Diffusion coefficient of an exclusion process with longer or concerted jumps

Each site of an infinite chain is empty (0) or holds a particle (1). Strings of adjacent sites change at these rates:
0100 ⇌ 0010: 1 both ways
0101 ⇌ 0011: 4 both ways
1100 ⇌ 1010: 4 both ways
1010 ⇌ 0101: 1/2 both ways
In equilibrium the sites are independent, and 0, 1 have probabilities 1/2, 1/2. Particles are conserved, so there is no gap: if nothing else is conserved, hydrodynamics predicts that a wave of small wave number k relaxes at the rate Dk². Bound the Green–Kubo coefficient D.

Bounds are rounded outwards (lower ones down, upper ones up). Percentages come from the printed bounds, and the one after “at least” is rounded down.

The density is 1/2, and the particle number's variance per site is χ = 1/4. By the Varadhan–Spohn formula, Dχ is the infimum of ΣPc(d + δG)². The sum is over the forward moves, of probability P, rate c and particle displacement d, and δG is the change in any weighted count G of local patterns. G = 0 gives Dχ ≤ (1/16) + (1/16)(4) + (1/16)(4) + (1/16)(1/2)(4) = 11/16, so D ≤ 11/4.

Upper bounds. Let N count a pattern, with * for any site. Scaling one count optimally removes b²/A, where b = ΣPc·d·δG and A = ΣPc·δG². For G = N(1*11) − N(11*1), the flux Pc splits by (d, δG) as (1, −1): 9/32, (1, 0): 57/256, (1, 1): 7/128, (1, 2): 1/256, (2, 0): 9/512, (2, 1): 3/256, (2, 2): 1/512. The distinct gains from a pattern of up to 4 sites that contains no 0, alone or less its mirror image:
G | b | A | D ≤
N(1*11) | −3/32 | 7/32 | 2.590
N(1*11) − N(11*1) | −3/16 | 95/256 | 2.372

Lower bounds. Take other reversible rates a, of either sign, on the same moves, such that forward minus backward rates in a window equal h(window less its last site) − h(window less its first). Then ΣPa·δG = 0 for every G, and Cauchy–Schwarz gives Dχ ≥ (ΣPad)²/Σ(Pa²/c).
With each rule padded to 4 sites, take a = 10 for 0100→0010, 9 for 0101→0011, 9 for 1100→1010, 8 for 1010→0101. Then h = 10[*1*] − [*11] + 9[1*1] − [11*] − 8[111], where brackets test a pattern. So Dχ ≥ (11/4)²/(537/32), and D ≥ 968/537.
With each rule padded to 6 sites, take a = 5 for 001000→000100, 11 for 001001→000101, 11 for 101000→100100, 17 for 101001→100101, 10 for 001010→000110, 10 for 001011→000111, 16 for 101010→100110, 16 for 101011→100111, 10 for 011000→010100, 16 for 011001→010101, 10 for 111000→110100, 16 for 111001→110101, 9 for 010100→001010, 9 for 010101→001011, 9 for 110100→101010, 9 for 110101→101011. Then h = 5[**1**] + 6[**1*1] + 5[**11*] − 6[**111] − 6[*1**1] + 10[*1*1*] + 6[*1*11] + 5[*11**] − 15[*111*] − 6[1**1*] + 6[1*1**] + 6[11*1*] − 6[111**]. So Dχ ≥ (55/16)²/(195/8), and D ≥ 605/312.

Optimizing over all patterns, or all such rates, within a window:
sites | independent choices of a | D ≥ | D ≤ | seconds
2 | – | – | 2.750 | <0.01
3 | – | – | 2.750 | <0.01
4 | 2 | 1.80263 | 2.372 | 0.01
5 | – | – | 2.369 | 0.02
6 | 4 | 1.93918 | 2.334 | 0.07
7 | – | – | 2.328 | 0.3
8 | 10 | 2.248 | 2.321 | 1
10 | 34 | 2.277 | – | 0.9

So 2.277 ≤ D ≤ 2.321, a width of 1.9% of the upper bound. The uncorrelated estimate G = 0 is too high by at least 18%. With the same rates at other densities (a on 8 sites, G on 7):
density | bound from G = 0 | D ≥ | D ≤
1/10 | 1.710 | 1.646 | 1.651
1/4 | 2.438 | 2.155 | 2.192
3/4 | 1.938 | 1.673 | 1.703
9/10 | 0.9100 | 0.8525 | 0.8555